The order of the low levels of Li₂⁴⁺ beside a charge −1 (isosceles triangle with apex angle 90°, R = 0.6 bohr)

Two electrons move in the continuum around fixed point charges: Li(1) and Li(2) are each a distance R from X, at an angle of 90°, where R = 0.6. In atomic units Ĥ = h₁ + h₂ + 1/r₁₂, with h = −∇²/2 − 3/r_Li(1) + 1/r_X − 3/r_Li(2). Energies omit the Coulomb energy among the centres, −2·3/0.6 + 9/0.8485 ≈ 0.607. The point group is C2v, with Li(1) at (0, 0.42, −0.06), X at (0, 0, 0.36) and Li(2) at (0, −0.42, −0.06). Levels are numbered 1¹A₁, 2¹A₁, … in each sector. How much of their order can be proved?

Bounds are rounded outwards (lower ones down, upper ones up). Gaps come from the printed numbers.

The states of h below −1.04 are counted by the eigenvalues above 1 of its Birman–Schwinger kernel. Expanding that in 1518 Sturmians, with a bound on the rest, shows that eigenvalue number 15 is at most 0.938, so there are only 14: 7×a₁ + 3×b₂ + 3×b₁ + a₂. Gaussian orbitals |i⟩ approximate those, and 2×b₂ + a₂ + 3×a₁ + b₁ more allow for correlation. Bounds on their residuals prove h ≥ Σ eᵢ|i⟩⟨i| − 1.04(1 − P), where P projects on all 21. These are the main ones used below, with their radius about the centre of |charge|, their mean inverse distance from each kind of centre (which shows where they sit) and their e:

orbital | √⟨r²⟩ | ⟨1/r_Li(1)⟩ | ⟨1/r_X⟩ | e
1a₁ | 0.627 | 2.20 | 1.61 | −7.185
1b₂ | 0.803 | 2.08 | 1.31 | −4.892
1b₁ | 1.30 | 0.95 | 0.91 | −2.672
2a₁ | 1.40 | 0.92 | 0.93 | −2.560
3a₁ | 1.8 | 0.77 | 0.74 | −2.261
2b₂ | 2.2 | 0.68 | 0.56 | −1.709

Without repulsion a configuration has its bare energy, the sum of its e. A state with an electron outside P is only known to lie above −7.185 − 1.04 = −8.225, a ceiling on every bound from these orbitals. Bazley's projection restores part of the repulsion: by Cauchy–Schwarz, 1/r₁₂ is at least the operator that is (Q r₁₂ Q)⁻¹ on a set Q of configurations and 0 elsewhere, so that replacement lowers every level. Here Q holds all 441 products, and the true Ĥ in the same space gives upper bounds (13 s). Each gap is relative to the level's distance below the one-electron ion at −7.184.

level | leading configuration (uncertified) | its bare energy | lower | upper | gap
1¹A₁ | (1a₁)² 98% | −7.185 − 7.185 = −14.370 | −12.904 | −12.804 | 1.8%
1³B₂ | 1a₁ 1b₂ over 99% | −7.185 − 4.892 = −12.077 | −11.103 | −11.079 | 0.62%
1¹B₂ | 1a₁ 1b₂ 96% | −7.185 − 4.892 = −12.077 | −10.437 | −10.261 | 5.7%
1³B₁ | 1a₁ 1b₁ 97% | −7.185 − 2.672 = −9.857 | −9.066 | −9.042 | 1.3%
1³A₁ | 1a₁ 2a₁ 94% | −7.185 − 2.560 = −9.745 | −8.986 | −8.962 | 1.3%
1¹B₁ | 1a₁ 1b₁ 94% | −7.185 − 2.672 = −9.857 | −8.973 | −8.921 | 3.0%
2¹A₁ | 1a₁ 2a₁ 90% | −7.185 − 2.560 = −9.745 | −8.910 | −8.863 | 2.8%
2³A₁ | 1a₁ 3a₁ 95% | −7.185 − 2.261 = −9.446 | −8.825 | −8.810 | 0.92%
3¹A₁ | 1a₁ 3a₁ 90% | −7.185 − 2.261 = −9.446 | −8.761 | −8.726 | 2.3%
4¹A₁ | (1b₂)² 84% | −4.892 − 4.892 = −9.784 | −8.557 | −8.436 | 9.7%
2³B₂ | 1a₁ 2b₂ 99% | −7.185 − 1.709 = −8.894 | −8.385 | −8.344 | 3.5%
2¹B₂ | 1a₁ 2b₂ 96% | −7.185 − 1.709 = −8.894 | −8.345 | −8.260 | 7.9%

The same calculation puts every other level at −8.225 or above, so exactly 7·1 + 5·3 = 22 states lie lower, counting each level's spin and spatial degeneracy. The proved order is 1¹A₁ < 1³B₂ < 1¹B₂ < 1³B₁ < {1³A₁, 1¹B₁} < 2¹A₁ < 2³A₁ < 3¹A₁ < 4¹A₁ < {2³B₂, 2¹B₂}, with overlapping enclosures in braces. Repulsion puts 3¹A₁ below 4¹A₁, although 1a₁ 3a₁ starts 0.338 above (1b₂)².

Separate Temple–Lehmann bounds with correlated Gaussians narrow 1¹A₁ to [−12.8120832, −12.8120619], 1³B₂ to [−11.0810225, −11.0809954], 1¹B₂ to [−10.2819533, −10.2818910], 1³A₁ to [−8.9704, −8.9675] and 2³A₁ to [−8.8171, −8.8147].

Where one configuration makes up at least half of both a triplet and a singlet of the same symmetry, the best of these enclosures test Hund's rule. The means are those of the pure configuration in each spin:

configuration | levels | ⟨r₁₂⟩ | ⟨1/r₁₂⟩ | singlet − triplet | lower level
1a₁ 1b₂ | 1³B₂, 1¹B₂ | 1.12, 0.704 | 1.01, 1.96 | [0.7990421, 0.7991315] | triplet
1a₁ 1b₁ | 1³B₁, 1¹B₁ | 1.39, 1.26 | 0.851, 1.03 | [0.069, 0.145] | triplet
1a₁ 2a₁ | 1³A₁, 2¹A₁ | 1.43, 1.33 | 0.824, 0.981 | [0.0575, 0.1074] | triplet
1a₁ 3a₁ | 2³A₁, 3¹A₁ | 1.77, 1.74 | 0.660, 0.781 | [0.0537, 0.0911] | triplet
1a₁ 2b₂ | 2³B₂, 2¹B₂ | 2.15, 2.15 | 0.557, 0.632 | [−0.001, 0.125] | undecided